From D towards DQG, one inequality at a time: quartet KSi, (3e, 6o)

The bond length is set to 3.05 Å. H is the Coulomb Hamiltonian of 3 electrons in the 6 natural orbitals of a ⁴A₂ CASSCF/def2-SVP solution, with 15 inner orbitals (9 a₁, 3 b₁, 3 b₂) kept full. This finite model is defined by its integrals in double precision, and its lower bounds say nothing about the continuum.

Orbitals (C2v labels; outer means beyond the valence shells):
1 (b₁), 2 (b₂): Si 3pπ
3 (a₁): Si 3pσ
4 (a₁): outer σ
5 (b₁), 6 (b₂): outer π

The determinant Φ with occupations |111000⟩ and unpaired spins up lies at −887.8689 hartree. E is H's lowest quartet eigenvalue, in millihartree (mEh) from there, and −E will be called the correlation energy. Starting from the D lower bound, how much does each short violated inequality of type Q or G buy?

Energy bounds are rounded outwards (lower ones down, upper ones up). The gaps and percentages that follow come from the printed numbers.

⟨H⟩ is linear in the one- and two-electron density matrices (the moments), so its minimum under conditions that every state obeys is a lower bound, here certified in interval arithmetic. The minimizing moments are called the optimum. With annihilators a, occupations n = a†a and their total N, ⟨B†B⟩ ≥ 0 for any linear combination B of monomials aa (D), a†a† (Q) or a†a (G). With S_z = S = 3/2, the sum rules are ⟨X(N↑ − 3)⟩ = ⟨XN↓⟩ = ⟨XS₊⟩ = 0 for X = 1 or a†a.

Full CI (8 ⁴A₂ functions) gives a state Ψ with the leading weights |111000⟩ 0.9926, |010110⟩ 0.0028, |100101⟩ 0.0028, |001011⟩ 0.0015 and occupations 0.996, 0.996, 0.994, 0.006, 0.004, 0.004. Ψ proves E ≤ −6.5331 and is numerically exact, so a lower bound's gap to that is its own slack. D gives E ≥ −23.50, a gap of 260% of the correlation energy, and DQG gives E ≥ −6.5656 (0.50%, in 0.09 s). Each step below finds a few monomials that expose a violation in the last optimum, imposes the condition on all their combinations (a small block of its matrix), and minimizes again. Progress is given as a share of the way from D to DQG. Moments are uncertified, and those of the D optimum include the occupations 0.743, 0.739, 1.482, 0.018, 0.009, 0.009.

Step 1. The optimum violates G on orbitals 1 [Si 3pπ] and 3 [Si 3pσ]. For B = a†₃↑a₁↑, B†B = n₁↑(1−n₃↑) = n₁↑ − n₁↑n₃↑ has the mean 0.003 in Ψ, but −0.743 in that optimum. Then E ≥ −23.50, with no visible gain.

Step 2. The optimum violates G on orbitals 2 [Si 3pπ] and 3 [Si 3pσ]. For B = a†₃↑a₂↑, B†B = n₂↑(1−n₃↑) = n₂↑ − n₂↑n₃↑ has the mean 0.003 in Ψ, but −1.482 in that optimum. Then E ≥ −13.71, up by 9.79, and 58% of the way.

Step 3. The optimum violates G on orbitals 1, 2 [Si 3pπ], 3 [Si 3pσ], 4 [outer σ] and 5, 6 [outer π]. Take B₁ = a†₄↑a₃↑, B₂ = a†₁↑a₅↑ and B₃ = a†₂↑a₆↑.
rounded mean of | Ψ | after step 2
B₁†B₁ = n₃↑(1−n₄↑) = n₃↑ − n₃↑n₄↑ | 0.994 | 0.989
B₂†B₂ = (1−n₁↑)n₅↑ = n₅↑ − n₁↑n₅↑ | 0.004 | 0.010
B₃†B₃ = (1−n₂↑)n₆↑ = n₆↑ − n₂↑n₆↑ | 0.004 | 0.010
B₁†B₂ = a†₃↑a₄↑a†₁↑a₅↑ = −a†₁↑a†₃↑a₅↑a₄↑ | −0.053 | −0.111
B₁†B₃ = a†₃↑a₄↑a†₂↑a₆↑ = −a†₂↑a†₃↑a₆↑a₄↑ | −0.053 | −0.111
B₂†B₃ = a†₅↑a₁↑a†₂↑a₆↑ = −a†₂↑a†₅↑a₆↑a₁↑ | 0.003 | 0.000
For B = B₁ + 4B₂ + 4B₃, the last column gives ⟨B†B⟩ = 0.989 + 16×0.010 + 16×0.010 − 8×0.111 − 8×0.111 + 32×0.000 = −0.467, against 0.370 in Ψ. Then E ≥ −11.97, up by 1.74, and 68% of the way.

Step 4. The optimum violates Q on orbitals 1, 2 [Si 3pπ] and 6 [outer π]. Take B₁ = a†₁↑a†₂↑ and B₂ = a†₁↑a†₆↑.
rounded mean of | Ψ | after step 3
B₁†B₁ = (1−n₁↑)(1−n₂↑) = 1 − n₁↑ − n₂↑ + n₁↑n₂↑ | 0.002 | 0.008
B₂†B₂ = (1−n₁↑)(1−n₆↑) = 1 − n₁↑ − n₆↑ + n₁↑n₆↑ | 0.003 | 0.000
B₁†B₂ = −(1 − n₁↑)a†₆↑a₂↑ | 0.000 | 0.030
In the last column B₂ has a mean square of about zero, which by Cauchy–Schwarz leaves no room for such a cross term. For B = B₁ − B₂, ⟨B†B⟩ = 0.008 + 0.000 − 2×0.030 = −0.052, against 0.005 in Ψ. Then E ≥ −11.77, up by 0.20, and 69% of the way.

Step 5. The optimum violates Q on orbitals 1 [Si 3pπ], 3 [Si 3pσ] and 5 [outer π]. Take B₁ = a†₃↑a†₅↑ and B₂ = a†₁↑a†₃↑.
rounded mean of | Ψ | after step 4
B₁†B₁ = (1−n₃↑)(1−n₅↑) = 1 − n₃↑ − n₅↑ + n₃↑n₅↑ | 0.003 | 0.002
B₂†B₂ = (1−n₁↑)(1−n₃↑) = 1 − n₁↑ − n₃↑ + n₁↑n₃↑ | 0.003 | 0.001
B₁†B₂ = (1 − n₃↑)a†₁↑a₅↑ | 0.000 | 0.022
In the last column the cross term's size exceeds the Cauchy–Schwarz limit √(0.002×0.001) = 0.001. For B = B₁ − B₂, ⟨B†B⟩ = 0.002 + 0.001 − 2×0.022 = −0.041, against 0.006 in Ψ. Then E ≥ −11.69, up by 0.08, and 70% of the way.

Step 6. The optimum violates G on orbitals 2 [Si 3pπ] and 3 [Si 3pσ]. For B = a†₂↑a₃↑, B†B = (1−n₂↑)n₃↑ = n₃↑ − n₂↑n₃↑ has the mean 0.002 in Ψ, but −0.010 in that optimum. Then E ≥ −11.49, up by 0.20, and 71% of the way.

Step 7. The optimum violates G on orbitals 1, 2 [Si 3pπ], 3 [Si 3pσ], 4 [outer σ] and 5, 6 [outer π]. Take B₁ = a†₅↑a₁↑, B₂ = a†₂↑a₆↑ and B₃ = a†₃↑a₄↑.
rounded mean of | Ψ | after step 6
B₁†B₁ = n₁↑(1−n₅↑) = n₁↑ − n₁↑n₅↑ | 0.996 | 0.992
B₂†B₂ = (1−n₂↑)n₆↑ = n₆↑ − n₂↑n₆↑ | 0.004 | 0.011
B₃†B₃ = (1−n₃↑)n₄↑ = n₄↑ − n₃↑n₄↑ | 0.006 | 0.006
B₁†B₂ = a†₁↑a₅↑a†₂↑a₆↑ = a†₁↑a†₂↑a₆↑a₅↑ | −0.040 | −0.113
B₁†B₃ = a†₁↑a₅↑a†₃↑a₄↑ = −a†₁↑a†₃↑a₅↑a₄↑ | −0.053 | −0.080
B₂†B₃ = a†₆↑a₂↑a†₃↑a₄↑ = −a†₃↑a†₆↑a₄↑a₂↑ | 0.002 | 0.000
For B = B₁ + 4B₂ + 4B₃, the last column gives ⟨B†B⟩ = 0.992 + 16×0.011 + 16×0.006 − 8×0.113 − 8×0.080 + 32×0.000 = −0.280, against 0.476 in Ψ. Then E ≥ −10.44, up by 1.05, and 77% of the way.

Step 8. The optimum violates G on orbitals 2 [Si 3pπ], 3 [Si 3pσ] and 4 [outer σ]. Take B₁ = a†₂↑a₄↑ and B₂ = a†₂↑a₃↑.
rounded mean of | Ψ | after step 7
B₁†B₁ = (1−n₂↑)n₄↑ = n₄↑ − n₂↑n₄↑ | 0.003 | 0.006
B₂†B₂ = (1−n₂↑)n₃↑ = n₃↑ − n₂↑n₃↑ | 0.002 | 0.000
B₁†B₂ = (1 − n₂↑)a†₄↑a₃↑ | 0.000 | −0.010
In the last column B₂ has a mean square of about zero, which by Cauchy–Schwarz leaves no room for such a cross term. For B = B₁ + B₂, ⟨B†B⟩ = 0.006 + 0.000 − 2×0.010 = −0.014, against 0.005 in Ψ. Then E ≥ −10.43, up by 0.01, and 77% of the way.

Step 9. The optimum violates G on orbitals 4 [outer σ] and 6 [outer π]. For B = a†₆↑a₄↑, B†B = n₄↑(1−n₆↑) = n₄↑ − n₄↑n₆↑ has the mean 0.003 in Ψ, but −0.004 in that optimum. Then E ≥ −9.98, up by 0.45, and 80% of the way.

Step 10. The optimum violates G on orbitals 1, 2 [Si 3pπ], 3 [Si 3pσ], 4 [outer σ] and 5, 6 [outer π]. Take B₁ = a†₆↑a₂↑, B₂ = a†₃↑a₄↑ and B₃ = a†₁↑a₅↑.
rounded mean of | Ψ | after step 9
B₁†B₁ = n₂↑(1−n₆↑) = n₂↑ − n₂↑n₆↑ | 0.996 | 0.992
B₂†B₂ = (1−n₃↑)n₄↑ = n₄↑ − n₃↑n₄↑ | 0.006 | 0.007
B₃†B₃ = (1−n₁↑)n₅↑ = n₅↑ − n₁↑n₅↑ | 0.004 | 0.007
B₁†B₂ = a†₂↑a₆↑a†₃↑a₄↑ = −a†₂↑a†₃↑a₆↑a₄↑ | −0.053 | −0.083
B₁†B₃ = a†₂↑a₆↑a†₁↑a₅↑ = a†₁↑a†₂↑a₆↑a₅↑ | −0.040 | −0.085
B₂†B₃ = a†₄↑a₃↑a†₁↑a₅↑ = −a†₁↑a†₄↑a₅↑a₃↑ | 0.002 | 0.000
For B = B₁ + 5B₂ + 5B₃, the last column gives ⟨B†B⟩ = 0.992 + 25×0.007 + 25×0.007 − 10×0.083 − 10×0.085 + 50×0.000 = −0.338, against 0.416 in Ψ. Then E ≥ −9.03, up by 0.95, and 85% of the way.

Some later steps, taken in the same way:
step | type | the block's lowest eigenvalue | E ≥ | of the way | gap over −E
15 | G | −0.0026 | −7.75 | 93% | 19%
20 | G | −0.0035 | −7.13 | 97% | 9.1%
30 | Q | −0.000064 | −7.10 | 97% | 8.7%
31 | G | −0.000007 | −7.10 | 97% | 8.7%

At step 10, withdrawing the block of step 1, 2, 3, 4, 5, 6, 7, 8, 9 or 10 would cost under 0.01, under 0.01, 2.84, 0.20, 0.08, under 0.01, 1.35, under 0.01, under 0.01 or 0.95 mEh. After step 31 the search finds nothing more to add. After step 31, the whole matrices still have an eigenvalue of −0.00011 in Q and −0.0067 in G.